Weighted Anderson clusters for a spin-½ Heisenberg strip with four sites, two triangles and two squares per cell

Each cell n ∈ ℤ has spins aₙ, bₙ, cₙ and dₙ of length ½ (ħ = 1), and

H = Σₙ [aₙ·bₙ + aₙ·cₙ + aₙ·dₙ + bₙ·cₙ + bₙ·dₙ + bₙ·aₙ₊₁ + cₙ·bₙ₊₁ + dₙ·cₙ₊₁].

Bound the ground-state energy per cell, e, by sharing each coupling among its copies in a finite cluster, equally and then optimally.

Gaps come from the printed, rounded bounds.

If the translates of K add up to H, then e is at least K's lowest level. All bounds are verified and rounded outwards. On the consecutive sites d₁, a₂, b₂, c₂, d₂, a₃, b₃ (written d₁…b₃), equal shares give

K = (1/2) (a₂·b₂ + a₃·b₃) + a₂·c₂ + a₂·d₂ + b₂·c₂ + b₂·d₂ + b₂·a₃ + c₂·b₃ + d₁·c₂.

The sectors of K begin at −2.95804 for total spin ½ (14 multiplets), −2.262 for 3/2 (14), −0.743 for 5/2 (6) and 2 for 7/2 (1). So e ≥ −2.959.

The lowest multiplet has ⟨a₂·b₂⟩ = 0.20 and ⟨a₃·b₃⟩ = −0.42. To first order, moving part of a positive coupling to a copy with a higher mean raises the level. Optimizing and rounding gives

K = 1.25 a₂·b₂ − 0.25 a₃·b₃ + a₂·c₂ + a₂·d₂ + b₂·c₂ + b₂·d₂ + b₂·a₃ + c₂·b₃ + d₁·c₂.

The sectors of K begin at −2.678 for total spin ½, −2.298 for 3/2, −0.794 for 5/2 and 2 for 7/2. So e ≥ −2.678. This cluster's −2.676 in the table below uses the shares before rounding.

Matrix-product states of bond dimension χ give e ≤ −1.682 (χ = 2), −2.076 (χ = 4), −2.133 (χ = 8), −2.180 (χ = 16) and −2.185 (χ = 32 to 48). For 12 of the 28 clusters tried, picked by their results, the table has the lower bound with equal shares, that level's total spin, and the bound with optimized shares. A gap is the distance to −2.185 as a fraction of |e| ≈ 2.185.

cluster | spins | states | equal shares | total spin | gap | optimized | gap | time
d₁…b₃ | 7 | 128 | −2.959 | ½ | 35% | −2.676 | 22% | 0.07 s
d₁…c₃ | 8 | 256 | −2.659 | 0 | 22% | −2.516 | 15% | 0.1 s
a₁…a₃ | 9 | 512 | −2.511 | ½ | 15% | −2.382 | 9.0% | 0.1 s
b₁…b₃ | 9 | 512 | −2.726 | ½ | 25% | −2.415 | 11% | 0.1 s
c₁…c₃ | 9 | 512 | −2.522 | ½ | 15% | −2.357 | 7.9% | 0.1 s
d₁…d₃ | 9 | 512 | −2.487 | ½ | 14% | −2.432 | 11% | 0.1 s
a₁…b₃ | 10 | 1024 | −2.632 | 0 | 20% | −2.303 | 5.4% | 0.2 s
d₁…a₄ | 10 | 1024 | −2.366 | 0 | 8.3% | −2.315 | 5.9% | 0.2 s
a₁…c₃ | 11 | 2048 | −2.424 | ½ | 11% | −2.290 | 4.8% | 0.3 s
b₁…a₄ | 12 | 4096 | −2.524 | 0 | 16% | −2.284 | 4.5% | 0.8 s
a₁…a₄ | 13 | 8192 | −2.381 | ½ | 9.0% | −2.255 | 3.2% | 1 s
b₁…c₄ | 14 | 16384 | −2.375 | 0 | 8.7% | −2.233 | 2.2% | 4 s

So −2.233 ≤ e ≤ −2.185. The lower bound comes from the row b₁…c₄, whose shares are listed below.

On b₁…c₄, the rounded shares below, listed from left to right, prove e ≥ −2.233. At the optimum, some state of the lowest level gives all copies of a term one mean. The means are uncertified.

term | copies' means at equal shares | new shares | common mean at the optimum | trial state
aₙ·bₙ | −0.06, 0.09, −0.26 | 0.48, 0.46, 0.06 | 0.019 | 0.046
aₙ·cₙ | −0.21, −0.23, −0.44 | 0.32, 0.6, 0.08 | −0.374 | −0.430
aₙ·dₙ | −0.61, −0.47 | 0.54, 0.46 | −0.207 | −0.156
bₙ·cₙ | −0.28, 0.02, −0.17, 0.07 | 0.06, 0.32, 0.49, 0.13 | −0.118 | −0.128
bₙ·dₙ | −0.47, 0.01, −0.21 | 0.02, 0.58, 0.4 | −0.365 | −0.429
bₙ·aₙ₊₁ | −0.24, −0.35, −0.38 | 0.17, 0.58, 0.25 | −0.467 | −0.464
cₙ·bₙ₊₁ | −0.55, −0.42, −0.59 | 0.29, 0.37, 0.34 | −0.268 | −0.178
dₙ·cₙ₊₁ | −0.42, −0.13, −0.36 | 0.14, 0.65, 0.21 | −0.452 | −0.447

Periodic rings have the uncertified energies per cell −2.1236 for 2 cells (above [−2.233, −2.185]), −2.2680 for 3 (below) and −2.1988 for 4 (inside).

With coupling J on dₙ·cₙ₊₁, the cluster d₁…b₃ has these rounded best shares. The upper bounds use χ ≤ 16.

J | equal-share bound | shares of aₙ·bₙ | e ≥ | e ≤
0.25 | −2.775 | 1.5, −0.5 | −2.436 | −1.939
0.5 | −2.810 | 1.25, −0.25 | −2.489 | −1.996
1.5 | −3.188 | 1.25, −0.25 | −2.946 | −2.432
2 | −3.469 | 1.25, −0.25 | −3.255 | −2.726